The one-dimensional soft-Coulomb model of H₄

Four electrons on a continuous line repel by w(r) = 1/√(r² + 1), in atomic units. Fixed nuclei of charges 1, 1, 1 and 1 at x = −4, −2.5, 0 and 4 attract each with v(x) = −1/√((x + 4)² + 1) − 1/√((x + 2.5)² + 1) − 1/√(x² + 1) − 1/√((x − 4)² + 1). E is the lowest singlet. Nuclear repulsion is not included.

Bounds, including those on v, orbital energies and Onsager's cost, are rounded outwards (lower ones down, upper ones up). Gaps and the percentage recovered come from the printed numbers.

Cutting the line at ±14 with Neumann conditions can only lower E, and v ≥ −0.313 outside. With one, two, three or four electrons out there, their repulsion dropped and the rest bounded as below, the energy is at least −3.992 − 0.313 = −4.305, −3.123 − 2 × 0.313 = −3.749, −1.843 − 3 × 0.313 = −2.782 or −4 × 0.313 = −1.252. So a lower bound for |x| < 14 holds on the whole line, up to −4.305.

At the nuclei, v(−4) = −1 − 1/√3.25 − 1/√17 − 1/√65 = −1.921, v(−2.5) = −1/√3.25 − 1 − 1/√7.25 − 1/√43.25 = −2.078, v(0) = −1/√17 − 1/√7.25 − 1 − 1/√17 = −1.856 and v(4) = −1/√65 − 1/√43.25 − 1/√17 − 1 = −1.519. Inside the cuts, orbitals 1 to 5 have energies of at least −1.843, −1.528, −1.257, −1.112, −0.828. Dropping w gives E ≥ −2 × 1.843 − 2 × 1.528 = −6.742.

Onsager: w is positive definite, so the four electrons with countercharges 0.8, 0.8, 0.9 and 0.9 at −4, −2.5, 0 and 4 have energy ≥ 0, self-terms included. In place of their repulsion, v becomes −0.2/√((x + 4)² + 1) − 0.2/√((x + 2.5)² + 1) − 0.1/√(x² + 1) − 0.1/√((x − 4)² + 1), at a cost of ½(4 + 0.8² + 0.8² + 0.9² + 0.9²)w(0) + 0.64w(1.5) + 0.72w(2.5) + 1.53w(4) + 0.72w(6.5) + 0.72w(8) ≤ 4.643. The new levels inside the cuts give E ≥ −2 × 0.266 − 2 × 0.139 − 4.643 = −5.453, recovering 57% of w's effect (about 2.26).

A preliminary trial state gives E ≤ −4.47. Bazley's inequality w ≥ P[P(w + c)⁻¹P]⁻¹P − c holds for any projection P and shift c > 0. If P keeps the orbital products with energy under the cutoff −4.47 + 6c, all others stay at or above −4.47, and a finite matrix gives the bound. Projected singly, the pairs in the orbitals (1,1,2,2), even or odd under exchange, would trade means for harmonic means:
pair | number | ⟨w⟩ | 1/⟨1/(w + 0.05)⟩ − 0.05
(1,1) even | 1 | 0.658 | 0.566
(1,2) odd | 3 | 0.483 − 0.117 ≈ 0.366 | 0.322
(1,2) even | 1 | 0.483 + 0.117 ≈ 0.600 | 0.486
(2,2) even | 1 | 0.528 | 0.389
First order is about −6.742 + 0.658 + 3 × 0.366 + 0.600 + 0.528 ≈ −3.858. The cutoff −4.17 keeps 282 singlets and gives −4.490. The best trial state's main configurations in the first eight orbitals have these uncertified weights.
orbitals | energy | in that matrix's lowest state | in the best trial state
(1,1,2,3) | −2 × 1.843 − 1.528 − 1.257 = −6.471 | 0.4981 | 0.4942
(1,1,2,4) | −2 × 1.843 − 1.528 − 1.112 = −6.326 | 0.2140 | 0.2120
(1,1,2,2) | −2 × 1.843 − 2 × 1.528 = −6.742 | 0.0929 | 0.0919
(1,2,3,4) | −1.843 − 1.528 − 1.257 − 1.112 = −5.740 | 0.0282 | 0.0290
(1,2,2,3) | −1.843 − 2 × 1.528 − 1.257 = −6.156 | 0.0295 | 0.0280
(1,2,3,3) | −1.843 − 1.528 − 2 × 1.257 = −5.885 | 0.0236 | 0.0246
(1,1,2,5) | −2 × 1.843 − 1.528 − 0.828 = −6.042 | 0.0236 | 0.0228
all others | – | 0.0901 | 0.0975

Rayleigh–Ritz with walls at ±14 gives upper bounds, and gaps are relative to w's effect, 2.26.
c | cutoff | Neumann states | lower | upper | gap | time
0.05 | −4.17 | 282 | −4.490 | −4.479 | 0.49% | 0.13 s
0.2 | −3.27 | 936 | −4.4845 | −4.4811 | 0.15% | 0.59 s
At the fixed cutoff −4.17, c = 0.0025 gives −4.4909, c = 0.025 gives −4.4902, c = 0.05 gives −4.4896 and c = 0.055 gives only the omitted states' −4.17 − 6 × 0.055 = −4.5. Altogether −4.4845 ≤ E ≤ −4.4811.

Moving the four nuclei gives:
spacings | nuclear repulsion | that plus E
0.5, 1.5, 3 | 2.6256 | [−2.6242, −2.6188]
1, 2, 3.5 | 2.0762 | [−2.7578, −2.7519]
1.5, 2.5, 4 | 1.68725 | [−2.7973, −2.7938]
2, 3, 4.5 | 1.4133 | [−2.7872, −2.7822]
3, 4, 5.5 | 1.0635 | [−2.7250, −2.7217]
So along this path the total has a local minimum between (1, 2, 3.5) and (2, 3, 4.5).